H₇⁶⁺ as a centred hexagon, lowest π state: a lower bound from the local energy of a combination of Slater functions

An electron moves around these fixed nuclei, with positions (x, y, z) in bohr:
  1: charge 1 at (0, 0, 0)
  2: charge 1 at (6, 0, 0)
  3: charge 1 at (3, 5.2, 0)
  4: charge 1 at (−3, 5.2, 0)
  5: charge 1 at (−6, 0, 0)
  6: charge 1 at (−3, −5.2, 0)
  7: charge 1 at (3, −5.2, 0)
E is the lowest level that is odd in z. In atomic units, without the constant repulsion between the nuclei, H = −∇²/2 + V, where V is the sum over the nuclei of −(charge)/(distance from the nucleus). The lowest such state is χ = z times a positive function, as it has no nodes beyond those that its symmetry forces. Since ∇²χ = 0, ∇²(χf) = χΔf, where Δf = ∇²f + 2∇χ·∇f/χ.
A variational calculation with many Gaussians gives E ≈ −1.0390 (computed). The task is to prove a lower bound without a basis set.

Terms that are alike share a coefficient, and are written as sums:
  Σ is over all the nuclei
  Σ_A is over nucleus 1
  Σ_B is over nuclei 2, 3, 4, 5, 6 and 7
  Σ_K is over the pairs (1, 2), (1, 3), (1, 4), (1, 5), (1, 6) and (1, 7), 6.0 apart
  Σ_L is over the pairs (2, 3), (2, 7), (3, 4), (4, 5), (5, 6) and (6, 7), 6.0 apart
  Σ_T is over the triples (1, 2, 3), (1, 2, 7), (1, 3, 4), (1, 4, 5), (1, 5, 6) and (1, 6, 7)
Inside a sum, a, b and d are the electron's distances from the first, second and third nucleus. So |∇a| = 1 and Δa = 4/a, and c = ∇a·∇b is the cosine of the angle between the directions to the two nuclei. Also r² = x² + y² + z².

For a positive function P, which may have cusps but no kink across a surface, the local energy of φ = χP is
  W = Hφ/φ = V − ΔP/(2P).
For any state ψ of this symmetry, integration by parts gives ⟨ψ|H − W|ψ⟩ = ∫|∇ψ − ψ∇φ/φ|²/2 ≥ 0, so E ≥ inf W (Barta's inequality). If P is a linear combination of fixed functions, W ≥ a given bound is one linear constraint on the coefficients for each point, so the best bound comes from linear programs, and needs no integrals. Only a few constraints are active. Adding a multiple of f to P changes W at the rate ((V − W)f − Δf/2)/P. The sum of these rates, weighted by the active constraints' Lagrange multipliers, is the rate at which the best bound starts to change, so it gives the coefficient's sign. The exception is an f that outgrows P far away, as a negative coefficient would then make P negative. Limits are for ε → 0⁺. Where W diverges, the constraint is that its leading coefficient is not negative, and the rates are those of that coefficient. The rates use the printed coefficients. Multipliers and optimized values are only computed. The multipliers add up to 1, apart from those where W diverges, and negligible ones are left out. “Proved” means that P > 0 and W ≥ the bound were verified for all configurations by interval arithmetic on boxes, with 1/r as a coordinate far away, and with each pole bounded through its coefficient. Proved bounds are rounded down, and the gaps and their percentages come from the bounds and E as printed.

Far away, W tends to −k²/2 if P falls off as exp(−kr), so the bound can only approach E if k ≤ √(−2E) ≈ 1.44. Start with equal orbitals on all the nuclei, P = Σ(exp(−1.2a)). At a nucleus, W has a pole with coefficient 2.4/P minus the charge. For one nucleus of each kind:
  nucleus 1: P ≈ 1.004, coefficient 1.390
  nucleus 2: P ≈ 1.002, coefficient 1.395
No pole is negative, and E ≥ −1.41 is proved, which leaves a gap of 0.37 to the computed E. W is lowest at (0, 3.3, 0), 3.3 from nucleus 1, which is constraint (1).

Each new term comes from a scan of simple ones, with exponents and constants sized from the variational calculation. Every candidate in turn is added, with all the coefficients roughly optimized, and is set aside if that fails or makes them very large. One of the rest is picked by how close its bound comes to the computed E, with a penalty for a long formula. The other candidates shown are sampled afterwards, favouring those that gain, but leaving out any that beat it or nearly tie. Pairs of the candidates shown are tried too, though some may be skipped. A pair is kept only if it looks clearly better than those tried that include the term picked and have no tiny coefficient. The search also tries dropping a term that it added earlier. These tries are reported only when they are adopted.

Round 1. About 70 candidates are tried for a term βf, including these:
  f = Σ_T((a + b + d) exp(−0.4a − 0.4b − 0.4d)). It outgrows P far away, so β ≥ 0.
  f = Σ_A(a exp(−1.2a)), Δf = Σ_A((4/a − 7.2 + 1.44a) exp(−1.2a)). It outgrows P far away, so β ≥ 0.
  f = Σ_K(ab exp(−0.6a − 0.6b)), Δf = Σ_K((4a/b + 4b/a − 1.2a(3 + c) − 1.2b(3 + c) + 2c + 0.72ab(1 + c)) exp(−0.6a − 0.6b)). It outgrows P far away, so β ≥ 0.
  f = Σ_L((a + b)² exp(−0.6a − 0.6b)), Δf = Σ_L((8(a + b)/a − 2.4(a + b)²/a + 8(a + b)/b − 2.4(a + b)²/b + 4(1 + c) − 4.8(1 + c)(a + b) + 0.72(1 + c)(a + b)²) exp(−0.6a − 0.6b)). It outgrows P far away, so β ≥ 0.
  f = Σ_L(exp(−a − b)), Δf = Σ_L((−4/a − 4/b + 2 + 2c) exp(−a − b)).
With all the coefficients optimized again:
  f | rate at (1) | best β | bound
  Σ_T((a + b + d) exp(−0.4a − 0.4b − 0.4d)) | 2.6 | 0.81 | −1.14
  Σ_A(a exp(−1.2a)) | 0.28 | 0.70 | −1.34
  Σ_K(ab exp(−0.6a − 0.6b)) | 3.9 | 0.23 | −1.18
  Σ_L((a + b)² exp(−0.6a − 0.6b)) | 6.5 | 0.096 | −1.28
  Σ_L(exp(−a − b)) | 0.0092 | 12 | −1.37
Keep Σ_T((a + b + d) exp(−0.4a − 0.4b − 0.4d)), so that P = Σ(exp(−1.2a)) + β Σ_T((a + b + d) exp(−0.4a − 0.4b − 0.4d)).
With β = 0.7, E ≥ −1.145 is proved, which leaves a gap of 0.11.
At the optimum, the active constraint is:
  (1) (0, 0, 2.7), 2.7 from nucleus 1: multiplier 1

Round 2. About 70 candidates are tried for a term γf, including these:
  f = Σ_B(exp(−2a)), Δf = Σ_B((4 − 8/a) exp(−2a)).
  f = Σ_K((b² − a²) exp(−2b)), Δf = Σ_K((8a²/b − 16b − 4a² + 8ac + 4b²) exp(−2b)).
  f = Σ_K(exp(−1.2b)/(10 + a)), Δf = Σ_K((−4.8/(b(10 + a)) + 1.44/(10 + a) − 4/(a(10 + a)²) + 2.4c/(10 + a)² + 2/(10 + a)³) exp(−1.2b)).
  f = exp(−1.2√(30 + r²)), Δf = (1.44r²/(30 + r²) + 1.2r²/((30 + r²)√(30 + r²)) − 6/√(30 + r²)) exp(−1.2√(30 + r²)).
  f = exp(−1.2√(10 + r²)), Δf = (1.44r²/(10 + r²) + 1.2r²/((10 + r²)√(10 + r²)) − 6/√(10 + r²)) exp(−1.2√(10 + r²)).
With all the coefficients optimized again:
  f | rate at (1) | best γ | bound
  Σ_B(exp(−2a)) | −0.00011 | no gain (meaning under about 1% of what is left to gain)
  Σ_K((b² − a²) exp(−2b)) | −0.0024 | no gain
  Σ_K(exp(−1.2b)/(10 + a)) | −0.00053 | −14 | −1.137
  exp(−1.2√(30 + r²)) | 0.00080 | 91 | −1.105
  exp(−1.2√(10 + r²)) | 0.0094 | 31 | −1.071
Keep exp(−1.2√(10 + r²)), so that P = Σ(exp(−1.2a)) + β Σ_T((a + b + d) exp(−0.4a − 0.4b − 0.4d)) + γ exp(−1.2√(10 + r²)).
With γ = 30 and β = 1.4, E ≥ −1.072 is proved, which leaves a gap of 0.033.
At the optimum, the active constraints are:
  (1) (0, 0, 4.4), 4.4 from nucleus 1: multiplier 0.68
  (2) (3.1, 0, 0), 2.9 from nucleus 2: multiplier 0.27
  (3) (0.8, 0.2, 0), 0.82 from nucleus 1: multiplier 0.05

Round 3. So far k = 1.2. Try other values in P = Σ(exp(−ka)) + β Σ_T((a + b + d) exp(−ka/3 − kb/3 − kd/3)) + γ exp(−k√(10 + r²)), with k/3 rounded up to two digits, optimizing the coefficients for each:
  k = 1: −1.132
  k = 1.1: −1.099
  k = 1.2: −1.071
  k = 1.3: −1.130
  k = 1.4: −1.193
So k stays at 1.2.

Round 4. About 70 candidates are tried for a term δf, including these:
  f = Σ_A(exp(−2a)), Δf = Σ_A((4 − 8/a) exp(−2a)).
  f = Σ_K((a − b) exp(−1.2a)), Δf = Σ_K((4/a − 4/b − 7.2 + 4.8b/a + 1.44a − 1.44b + 2.4c) exp(−1.2a)).
  f = Σ_K(exp(−1.2a − 0.6b)), Δf = Σ_K((−4.8/a − 2.4/b + 1.8 + 1.44c) exp(−1.2a − 0.6b)).
  f = Σ_K((b² − a²) exp(−2b)).
  f = Σ_L((a + b)² exp(−0.6a − 0.6b)). It outgrows P far away, so δ ≥ 0.
With all the coefficients optimized again:
  f | rates at (1), (2), (3) | weighted sum | best δ | bound
  Σ_A(exp(−2a)) | −0.0013, −0.0033, 0.20 | 0.0082 | 5.8 | −1.064
  Σ_K((a − b) exp(−1.2a)) | 0.18, 0.35, −8.8 | −0.22 | −0.16 | −1.066
  Σ_K(exp(−1.2a − 0.6b)) | −0.0017, 0.0029, 0.047 | 0.0020 | 25 | −1.067
  Σ_K((b² − a²) exp(−2b)) | −0.00053, 0.12, −0.0019 | 0.032 | 0.012 | −1.071
  Σ_L((a + b)² exp(−0.6a − 0.6b)) | −0.085, −0.18, −0.46 | −0.13 | no gain
Keep Σ_A(exp(−2a)), so that P = Σ(exp(−1.2a)) + β Σ_T((a + b + d) exp(−0.4a − 0.4b − 0.4d)) + γ exp(−1.2√(10 + r²)) + δ Σ_A(exp(−2a)).
With δ = 6, γ = 130 and β = 4.5, E ≥ −1.065 is proved, which leaves a gap of 0.026.
At the optimum, the active constraints are:
  (1) (3.1, 0, 0), 2.9 from nucleus 2: multiplier 0.5
  (2) (1.5, 0, 0), 1.5 from nucleus 1: multiplier 0.43
  (3) (0, 0, 4.7), 4.7 from nucleus 1: multiplier 0.07

Round 5. About 70 candidates are tried for a term ηf, including these:
  f = Σ_K(exp(−1.2b)/(10 + a)).
  f = Σ_A(a exp(−1.2a)).
  f = Σ_K((a + b) exp(−0.6a − 0.6b)), Δf = Σ_K((4/a − 2.4(a + b)/a + 4/b − 2.4(a + b)/b − 2.4(1 + c) + 0.72(1 + c)(a + b)) exp(−0.6a − 0.6b)).
  f = Σ_A(exp(−1.2a)/(3 + a)), Δf = Σ_A((−4.8/(a(3 + a)) + 1.44/(3 + a) − 4/(a(3 + a)²) + 2.4/(3 + a)² + 2/(3 + a)³) exp(−1.2a)).
  f = Σ_K(exp(−0.6a − 0.6b)/(a + b)), Δf = Σ_K((−2.4/(a(a + b)) − 2.4/(b(a + b)) + 0.72(1 + c)/(a + b) − 4/(a(a + b)²) − 4/(b(a + b)²) + 2.4(1 + c)/(a + b)² + 4(1 + c)/(a + b)³) exp(−0.6a − 0.6b)).
  f = exp(−1.2√(30 + r²)).
  f = Σ_B(a exp(−1.2a)), Δf = Σ_B((4/a − 7.2 + 1.44a) exp(−1.2a)).
With all the coefficients optimized again:
  f | rates at (1), (2), (3) | weighted sum | best η | bound
  Σ_K(exp(−1.2b)/(10 + a)) | −0.00020, −0.00011, −0.000048 | −0.00015 | −4.8 | −1.0637
  Σ_A(a exp(−1.2a)) | −0.0040, 0.010, 0.0010 | 0.0024 | 1.9 | −1.0630
  Σ_K((a + b) exp(−0.6a − 0.6b)) | 0.0079, −0.00083, −0.00041 | 0.0036 | 12 | −1.0598
  Σ_A(exp(−1.2a)/(3 + a)) | −0.00077, 0.0021, −0.00036 | 0.00049 | 3.2 | −1.0634
  Σ_K(exp(−0.6a − 0.6b)/(a + b)) | 0.0013, 0.00087, −0.00020 | 0.0010 | 27 | −1.0620
  exp(−1.2√(30 + r²)) | −0.000017, −0.000038, 0.000072 | −0.000020 | −29 | −1.0640
  Σ_B(a exp(−1.2a)) | −0.0073, −0.0068, −0.0032 | −0.0068 | −0.28 | −1.0630
Keep Σ_K((a + b) exp(−0.6a − 0.6b)), so that P = Σ(exp(−1.2a)) + β Σ_T((a + b + d) exp(−0.4a − 0.4b − 0.4d)) + γ exp(−1.2√(10 + r²)) + δ Σ_A(exp(−2a)) + η Σ_K((a + b) exp(−0.6a − 0.6b)).
With η = 10, δ = 10, γ = 300 and β = 3.2, E ≥ −1.061 is proved, which leaves a gap of 0.022.

Round 6. About 70 candidates are tried for a term ζf, including these:
  f = r² exp(−1.2√(30 + r²)), Δf = (10 + 1.44r⁴/(30 + r²) + 1.2r⁴/((30 + r²)√(30 + r²)) − 10.8r²/√(30 + r²)) exp(−1.2√(30 + r²)). It outgrows P far away, so ζ ≥ 0.
  f = Σ_B(a² exp(−1.2a)), Δf = Σ_B((10 − 9.6a + 1.44a²) exp(−1.2a)). It outgrows P far away, so ζ ≥ 0.
  f = Σ_L(b² exp(−1.2a) + a² exp(−1.2b)), Δf = Σ_L((10 − 4.8b²/a + 1.44b² − 4.8bc) exp(−1.2a) + (10 − 4.8a²/b + 1.44a² − 4.8ac) exp(−1.2b)). It outgrows P far away, so ζ ≥ 0.
  f = Σ_A(exp(−1.2a)), Δf = Σ_A((1.44 − 4.8/a) exp(−1.2a)).
With all the coefficients optimized again:
  f | best ζ | bound
  r² exp(−1.2√(30 + r²)) | 14 | −1.0547
  Σ_B(a² exp(−1.2a)) | no gain
  Σ_L(b² exp(−1.2a) + a² exp(−1.2b)) | no gain
  Σ_A(exp(−1.2a)) | −5.6 | −1.0584
Keep r² exp(−1.2√(30 + r²)), so that P = Σ(exp(−1.2a)) + β Σ_T((a + b + d) exp(−0.4a − 0.4b − 0.4d)) + γ exp(−1.2√(10 + r²)) + δ Σ_A(exp(−2a)) + η Σ_K((a + b) exp(−0.6a − 0.6b)) + ζr² exp(−1.2√(30 + r²)).
With ζ = 14, η = 12, δ = 17, γ = 300 and β = 4, E ≥ −1.0551 is proved, which leaves a gap of 0.016.

Round 7. About 70 candidates are tried for a term κf, including these:
  f = Σ_B(a exp(−4a)), Δf = Σ_B((4/a − 24 + 16a) exp(−4a)).
  f = Σ_K(exp(−a − b)), Δf = Σ_K((−4/a − 4/b + 2 + 2c) exp(−a − b)).
  f = Σ_L(exp(−a − b)).
  f = Σ_T(exp(−0.4a − 0.4b − 0.4d)).
With all the coefficients optimized again:
  f | best κ | bound
  Σ_B(a exp(−4a)) | no gain
  Σ_K(exp(−a − b)) | 80 | −1.0528
  Σ_L(exp(−a − b)) | 400 | −1.0526
  Σ_T(exp(−0.4a − 0.4b − 0.4d)) | 36 | −1.0498
Keep Σ_T(exp(−0.4a − 0.4b − 0.4d)), so that P = Σ(exp(−1.2a)) + β Σ_T((a + b + d) exp(−0.4a − 0.4b − 0.4d)) + γ exp(−1.2√(10 + r²)) + δ Σ_A(exp(−2a)) + η Σ_K((a + b) exp(−0.6a − 0.6b)) + ζr² exp(−1.2√(30 + r²)) + κ Σ_T(exp(−0.4a − 0.4b − 0.4d)).
With κ = 36, ζ = 40, η = 17, δ = 20, γ = 450 and β = −0.009, E ≥ −1.0499 is proved, which leaves a gap of 0.011.

In all, P = Σ(exp(−1.2a)) − 0.009 Σ_T((a + b + d) exp(−0.4a − 0.4b − 0.4d)) + 450 exp(−1.2√(10 + r²)) + 20 Σ_A(exp(−2a)) + 17 Σ_K((a + b) exp(−0.6a − 0.6b)) + 40r² exp(−1.2√(30 + r²)) + 36 Σ_T(exp(−0.4a − 0.4b − 0.4d))
gives E ≥ −1.0499. The gap is 1.0% of the binding energy, −E.